Smearing bounds for a quantum plasma of three species

Point charges Z fill space on a rigid background of charge density −3/(4πr_s³), with Coulomb forces, in Hartree units. We bound the ground-state energy per particle, ε, at r_s = 0.05, 0.3, 2 and 15.

Species | Fixed share | Z | Mass | Statistics
A | 0.2 | 2 | 1 | Fermi, four flavours
B | 0.6 | 3 | 2 | Fermi, one flavour
C | 0.2 | 4 | 5 | Fermi, four flavours

Bounds are rounded outwards (lower ones down, upper ones up), and each species' trial energy is rounded up. Gaps come from the printed numbers.

Following Lieb and Narnhofer, smear each charge over a radius R, with a share Q(y) of it within yR. By Newton's theorem that lowers the repulsion, and with the self-energies Z²α/R added the electrostatic energy is positive. Here α = (1 + ∫₀¹Q²/y² dy)/2. The background costs ZβR²/(2r_s³) more, with β = ∫₀¹y² dQ. The best R = r_s∛(Zα/β) bounds the potential energy by −cZ^(5/3)/r_s, where c = (3/2)∛(α²β).

(a) The density ∝ y²(1 + y)(1 − y⁴) has Q = (9/7)y⁵ + (15/14)y⁶ − (5/7)y⁹ − (9/14)y¹⁰, so Q²/y² = (81/49)y⁸ + (135/49)y⁹ + (225/196)y¹⁰ − (90/49)y¹² − (156/49)y¹³ − (135/98)y¹⁴ + (25/49)y¹⁶ + (45/49)y¹⁷ + (81/196)y¹⁸. Then 2α = 1 + 9/49 + 27/98 + 225/2156 − 90/637 − 78/343 − 9/98 + 25/833 + 5/98 + 81/3724 = 19103242/15842827, and β = 45/49 + 45/56 − 45/77 − 15/28 = 2595/4312. So ∛(α/β) = 1.001 and c ≤ 0.9039.

(b) The density ∝ y³(1 + 3y³)(1 − y) has Q = (35/12)y⁶ − (5/2)y⁷ + (35/6)y⁹ − (21/4)y¹⁰, so Q²/y² = (1225/144)y¹⁰ − (175/12)y¹¹ + (25/4)y¹² + (1225/36)y¹³ − (1435/24)y¹⁴ + (105/4)y¹⁵ + (1225/36)y¹⁶ − (245/4)y¹⁷ + (441/16)y¹⁸. Then 2α = 1 + 1225/1584 − 175/144 + 25/52 + 175/72 − 287/72 + 105/64 + 1225/612 − 245/72 + 441/304 = 10406347/8868288, and β = 35/16 − 35/18 + 105/22 − 35/8 = 1015/1584. So ∛(α/β) = 0.9710 and c ≤ 0.9064.

(c) The density ∝ (1 + 5y)(1 − y) has Q = y³ + 3y⁴ − 3y⁵, so Q²/y² = y⁴ + 6y⁵ + 3y⁶ − 18y⁷ + 9y⁸. Then 2α = 1 + 1/5 + 1 + 3/7 − 9/4 + 1 = 193/140, and β = 3/5 + 2 − 15/7 = 16/35. So ∛(α/β) = 1.147 and c ≤ 0.9017.

The uniform ball has α = β = 3/5 and c = 9/10, the best of these. Here ⟨Z^(5/3)⟩ = 0.2 × 3.1748 + 0.6 × 6.2403 + 0.2 × 10.079 = 6.3949, which one radius for all would raise to ∛(⟨Z²⟩²⟨Z⟩) = ∛(9.4² × 3) = 6.4238. Ideal Fermi seas bound the kinetic energy by (0.2 × 0.11444 + 0.6 × 0.29993 + 0.2 × 0.022889)/r_s² = 0.20742/r_s². From above, fermions take the best of a Fermi sea, a polarized one and a polarized determinant of Gaussians on a bcc lattice. The species are either mixed but independent, or apart in neutral domains, and the table has each one's energy per particle.

r_s | 0.05 | 0.3 | 2 | 15
ε ≥, uniform balls of one radius | −32.7 | −16.97 | −2.839 | −0.3846
ε ≥, (a) | −32.7 | −16.97 | −2.839 | −0.3845
ε ≥, (b) | −33.0 | −17.02 | −2.847 | −0.3856
ε ≥, (c) | −32.4 | −16.92 | −2.832 | −0.3835
ε ≥, uniform balls with R ∝ ∛Z | −32.2 | −16.89 | −2.826 | −0.3828
A mixed | 34.0 (sea) | −0.69 (sea) | −0.453 (crystal) | −0.0835 (crystal)
B mixed | 59.3 (sea) | −7.12 (crystal) | −1.854 (crystal) | −0.2898 (crystal)
C mixed | −54.7 (crystal) | −15.15 (crystal) | −2.661 (crystal) | −0.3753 (crystal)
ε ≤, mixed | 31.5 | −7.44 | −1.735 | −0.2656
A apart | 152.4 (sea) | 1.03 (sea) | −0.678 (crystal) | −0.1529 (crystal)
B apart | 96.7 (sea) | −7.44 (crystal) | −2.143 (crystal) | −0.3410 (crystal)
C apart | −60.6 (polarized) | −21.92 (crystal) | −4.040 (crystal) | −0.5789 (crystal)
ε ≤, apart | 76.4 | −8.64 | −2.229 | −0.3509
best gap/(0.9⟨Z^(5/3)⟩/r_s) | 55% | 43% | 21% | 8.3%